Forces and potentials from energy bounds for ¹Σg⁺ and ³Σu⁺ in two electrons on four charges 1/3 (line with spacings R, 2R and R, R = 5 bohr)

Two electrons move in the continuum around fixed point charges: X(1), X(2), X(3) and X(4) lie on a line in that order, with spacings R, 2R and R, where R = 5. In atomic units Ĥ = h₁ + h₂ + 1/r₁₂, with h = −∇²/2 − (1/3)/r_X(1) − (1/3)/r_X(2) − (1/3)/r_X(3) − (1/3)/r_X(4). Energies omit the Coulomb energy among the centres, 2·(1/9)/5 + (1/9)/10 + 2·(1/9)/15 + (1/9)/20 ≈ 0.076. The point group is D∞h, of whose rotations about the z axis only multiples of 45° are used to sort the states. In each of the sectors ¹Σg⁺ (totally symmetric) and ³Σu⁺ (transforming like z), the levels are E₀ ≤ E₁ ≤ …, with each multiplet counted once. What does an enclosure of E₀ prove about the exact state?

Bounds are rounded outwards (lower ones and ρ down, upper ones up), and the factor 2λ + 2c − s is rounded up. Relative widths come from the printed numbers.

Certified lower bounds on the levels of h include −0.1839 (1σg), −0.1776 (1σu), −0.1277 (2σg) and −0.1071 (2σu). Their sums bound the levels of Ĥ, as the repulsion is positive. Bazley's projection, 1/r₁₂ ≥ (Q r₁₂ Q)⁻¹ with Q spanned by the pairs of 29 orbitals, restores part of it:

sector | some low configurations without repulsion | Bazley's E₀ ≥ | Bazley's E₁ ≥
¹Σg⁺ | (1σg)² −0.3678, (1σu)² −0.3552, 1σg 2σg −0.3116 | −0.2909 | −0.2314
³Σu⁺ | 1σg 1σu −0.3615, 1σu 2σg −0.3053, 1σg 2σu −0.2910 | −0.2909 | −0.2314

A normalized ψ of K correlated Gaussians has λ = ⟨Ĥ⟩ and r = (Ĥ − λ)ψ. Even with half its kinetic energy, h is certified to stay above −0.28. So with T the electrons' kinetic energy and any s > 0, Ĥ + c ≥ (T + s)/2 for c = 0.56 + s/2. Given ρ ≤ E₁ and μ ≥ ⟨r|(Ĥ + c)⁻¹|r⟩, the weighted Temple inequality bounds λ − E₀ by ε = μ(ρ + c)/(ρ − λ). Where Bazley's bound on E₀ is closer, ε is the distance to that. The part χ of ψ orthogonal to the exact state lies above ρ and has ⟨χ|Ĥ − E₀|χ⟩ ≤ ε, so ‖χ‖² ≤ b = ε/(ρ − λ) and ⟨χ|T|χ⟩ ≤ τ = 2ε + (2λ + 2c − s)b. By hydrogen's inequality ⟨χ|1/r|χ⟩ ≤ ‖χ‖‖∇χ‖, its 1/r₁₂ is at most √(bτ), and its Σ1/r over both electrons twice that. For an operator A ≥ 0, √⟨A⟩ obeys the triangle inequality, so the exact mean lies between the two values (√⟨ψ|A|ψ⟩ ± √⟨χ|A|χ⟩)², once the larger is divided by 1 − b. Each step is rounded outwards, with μ covering the rounding of λ, and each ± has one more unit in its last digit for the rounding of the root before it.

¹Σg⁺ has ρ = −0.232, s = 0.1 and c = 0.61. Some smaller bases give:

K | λ | μ | ε | b | τ | √(T in ψ) ± √τ | exact T
32 | −0.290617 | 4.29×10⁻⁵ | 0.000277 | 0.00473 | 0.00311 | 0.3886 ± 0.0559 | [0.110, 0.199]
64 | −0.2906317 | 4.35×10⁻⁶ | 0.0000281 | 0.000480 | 0.000316 | 0.3886 ± 0.0179 | [0.137, 0.166]
128 | −0.29063325 | 3.48×10⁻⁷ | 0.00000225 | 3.84×10⁻⁵ | 2.53×10⁻⁵ | 0.38857 ± 0.00504 | [0.1470, 0.1550]

At K = 256 (85 s), λ = −0.290633358 and μ = 4.00×10⁻⁸. Rounding up, ε = 0.000000258, b = 0.000000258/0.058633358 = 4.41×10⁻⁶, τ = 2·0.000000258 + 0.54·4.41×10⁻⁶ = 2.90×10⁻⁶ and √(bτ) = 3.58×10⁻⁶.

A | mean in ψ | its root ± √(bound in χ) | exact mean | relative width
T | 0.150989 | 0.38857 ± 0.00172 | [0.1496, 0.1524] | 1.9%
1/r₁₂ | 0.065442 | 0.25582 ± 0.00191 | [0.0644, 0.0665] | 3.2%
Σ1/r_X(1) | 0.379541 | 0.61607 ± 0.00269 | [0.3762, 0.3829] | 1.8%
Σ1/r_X(2) | 0.381055 | 0.61730 ± 0.00269 | [0.3777, 0.3844] | 1.8%

³Σu⁺ has ρ = −0.232, s = 0.1 and c = 0.61. Some smaller bases give:

K | λ | μ | ε | b | τ | √(T in ψ) ± √τ | exact T
32 | −0.290559 | 4.03×10⁻⁵ | 0.000261 | 0.00446 | 0.00294 | 0.3891 ± 0.0544 | [0.112, 0.198]
64 | −0.2905739 | 3.57×10⁻⁶ | 0.0000231 | 0.000395 | 0.000260 | 0.3891 ± 0.0163 | [0.138, 0.165]
128 | −0.29057509 | 2.94×10⁻⁷ | 0.00000190 | 3.25×10⁻⁵ | 2.14×10⁻⁵ | 0.38910 ± 0.00464 | [0.1478, 0.1551]

At K = 256 (88 s), λ = −0.290575186 and μ = 4.33×10⁻⁸. Rounding up, ε = 0.000000280, b = 0.000000280/0.058575186 = 4.79×10⁻⁶, τ = 2·0.000000280 + 0.54·4.79×10⁻⁶ = 3.15×10⁻⁶ and √(bτ) = 3.89×10⁻⁶.

A | mean in ψ | its root ± √(bound in χ) | exact mean | relative width
T | 0.151395 | 0.38910 ± 0.00179 | [0.1500, 0.1528] | 1.8%
1/r₁₂ | 0.065283 | 0.25551 ± 0.00199 | [0.0642, 0.0664] | 3.4%
Σ1/r_X(1) | 0.379992 | 0.61643 ± 0.00280 | [0.3765, 0.3835] | 1.8%
Σ1/r_X(2) | 0.380889 | 0.61716 ± 0.00280 | [0.3774, 0.3844] | 1.8%

The total energy E is E₀ ∈ [λ − ε, λ] plus the centres' own [0.0759, 0.0760]. The virial theorem gives the force on a uniform stretch, −R dE/dR = E + ⟨T⟩:

state | E | E + ⟨T⟩ | dE/dR | the frame tends to
¹Σg⁺ | [−0.2148, −0.2146] | [−0.0652, −0.0622] | [0.01244, 0.01304] | shrink
³Σu⁺ | [−0.2147, −0.2145] | [−0.0647, −0.0617] | [0.01234, 0.01294] | shrink

The exact means are ordered (with overlapping ones in braces) as follows.
T: {¹Σg⁺, ³Σu⁺}
1/r₁₂: {³Σu⁺, ¹Σg⁺}
Σ1/r_X(1): {¹Σg⁺, ³Σu⁺}
Σ1/r_X(2): {³Σu⁺, ¹Σg⁺}